Bounds on the magnetization of the Hubbard model on a chain with four-rings and five sites per cell at n = 3/5

Spin-½ electrons move on an infinite one-dimensional lattice with sites A, B, C, D and E in each cell. Each cell's bonds, with the far end's cell offset in brackets, are of two types:
  α: A–B, A–D, A–E, B–C, C–D, C–E
  β: A–C(1)
Coordination numbers are 4 for A and C, and 2 for B, D and E.

  H = −Σ_bonds t T_ij + Σ_sites U d_i,

with T_ij = Σ_σ (c†_iσ c_jσ + h.c.), n_i = n_i↑ + n_i↓ and d_i = n_i↑ n_i↓. Here t = 1 and U = 4. There are n = 3/5 electrons per site, or 3 per cell. Let m be twice the total Sᶻ per site, and e(m) the lowest energy per site at that m. How large can m be in a ground state, with and without a field term −b m?

Bounds are rounded outwards (lower ones down, upper ones up), and the lines' intercepts down. Percentages come from the printed numbers, and the percentage of saturation is rounded up.

Lower bounds come from Anderson's argument. In a symmetry-averaged state equivalent terms have equal means, so one cell of H − μ Σ n_i − 2bSᶻ has the same mean as any cluster operator h with the same total coefficient for each type of term. That mean is at least the lowest level of h over all particle numbers. The equivalent sites are A ~ C and B ~ D ~ E. The coefficients are optimized on the sites A0 B0 D0 C1, and then on A0 B0 C0 D0 E0 B1 C1 D1, there with T_ij and S_i·S_j allowed on further pairs (S_i the spin at i), in 18 s a point. Sites are named by position, so B1 is site B of cell 1. Upper bounds are from matrix-product states of bond dimension up to 56. The gap between the two is given relative to the energy 0.880 that the lowest trial state gains over uncorrelated sites, filled at random so as to minimize just the on-site terms. These have energy 0.

At m = 1/15, with sites numbered from 1 as listed, the coefficients on four sites, at μ = −0.43 and b = 0.4, round to
  h = −6(T_12 + T_13)/2 − T_14 + 7.63 d_1 + 0.37 d_4 + 12(d_2 + d_3)/2 + 1.08 n_1 − 0.22 n_4 + 1.29(n_2 + n_3)/2 − 1.76 Sᶻ_1 + 0.16 Sᶻ_4 − 2.4(Sᶻ_2 + Sᶻ_3)/2.
With 0, 1, 2, … electrons the lowest levels are about 0.00, −4.24, −5.550, −5.556, −5.29, −3.62, 2.45, 11.43, 24.30. The proved minimum gives e ≥ [−5.5557 − 0.43 × 3 + 0.4 × 1/3]/5 ≥ −1.343. A separate certificate, not shown, has less rounded coefficients, and its own minimum over all particle numbers gives −1.342.

At m = 7/15, the coefficients on four sites, at μ = −0.94 and b = 0.94, round to
  h = −6(T_12 + T_13)/2 − T_14 + 8.11 d_1 − 0.11 d_4 + 12(d_2 + d_3)/2 + 1.38 n_1 + 0.5 n_4 + 2.82(n_2 + n_3)/2 − 2.77 Sᶻ_1 − 0.99 Sᶻ_4 − 5.64(Sᶻ_2 + Sᶻ_3)/2.
The levels are about 0.00, −4.361, −4.361, −4.357, −3.88, −1.58, 6.10, 15.14, 29.40. The proved minimum gives e ≥ [−4.3613 − 0.94 × 3 + 0.94 × 7/3]/5 ≥ −0.998.

The table's other lower bounds, including all those on 8 sites, come from separate certificates that are not shown. Unless stated otherwise, what follows uses the better lower bound in each row. Full polarization is m = 3/5. Each certificate holds at every m, as a line of slope b below e(m).
m | lower bound, 4 sites | lower bound, 8 sites | upper bound | gap | the better bound's line
0 | −1.353 | −0.937 | −0.880 | 6.5% | −0.937
1/15 | −1.342 | −0.937 | −0.878 | 6.7% | −0.938 + 0.001m
1/5 | −1.243 | −0.927 | −0.874 | 6.0% | −0.986 + 0.292m
1/3 | −1.123 | −0.850 | −0.785 | 7.4% | −1.089 + 0.715m
2/5 | −1.060 | −0.800 | −0.757 | 4.9% | −1.102 + 0.754m
7/15 | −0.998 | −0.748 | −0.698 | 5.7% | −1.159 + 0.879m
3/5 | −0.872 | −0.612 | −0.575 | 4.2% | –
At full polarization any large enough b will do, so no line is listed.

Without a field, no line may lie above a trial energy at the ground state's m. Here the state with m = 0 reaches −0.880, so m ≤ (−0.880 + 1.089)/0.715 ≤ 0.30. That is 50% of saturation at most. By convexity and spin reversal e(0) is the minimum, so full polarization costs at least −0.612 + 0.880 = 0.268 and at most −0.575 + 0.937 = 0.362 per site. To beat the state with m = 2/5, saturation needs b ≥ (−0.612 + 0.757)/0.2 ≥ 0.725.

In a field, m minimizes e − bm. A line a + sm and a trial value Φ of e − bm then require a + (s − b)m ≤ Φ.
  At b = 0.2 the state with m = 1/5 reaches −0.914, so m ≤ (−0.914 + 1.102)/(0.754 − 0.2) ≤ 0.34.
  At b = 0.4 the state with m = 1/5 reaches −0.954, so m ≥ (−0.954 + 0.937)/(0 − 0.4) ≥ 0.04 and m ≤ (−0.954 + 1.102)/(0.754 − 0.4) ≤ 0.42.
  At b = 0.5 the state with m = 1/5 reaches −0.974, so m ≥ (−0.974 + 0.937)/(0 − 0.5) ≥ 0.07 and m ≤ (−0.974 + 1.159)/(0.879 − 0.5) ≤ 0.49.
  At b = 0.7 the state with m = 2/5 reaches −1.037, so m ≥ (−1.037 + 0.937)/(0 − 0.7) ≥ 0.14.

Convexity also brackets the field that holds a given m between chords (lower limits under 0.01 are left out):
  m = 1/15: b ≤ (−0.874 + 0.937)/(2/15) ≤ 0.48
  m = 1/5: b ≤ (−0.757 + 0.927)/0.2 ≤ 0.85
  m = 1/3: b ≥ (−0.850 + 0.874)/(2/15) ≥ 0.18 and b ≤ (−0.575 + 0.850)/(4/15) ≤ 1.04
  m = 2/5: b ≥ (−0.800 + 0.874)/0.2 ≥ 0.37 and b ≤ (−0.575 + 0.800)/0.2 ≤ 1.13
  m = 7/15: b ≥ (−0.748 + 0.874)/(4/15) ≥ 0.47 and b ≤ (−0.575 + 0.748)/(2/15) ≤ 1.30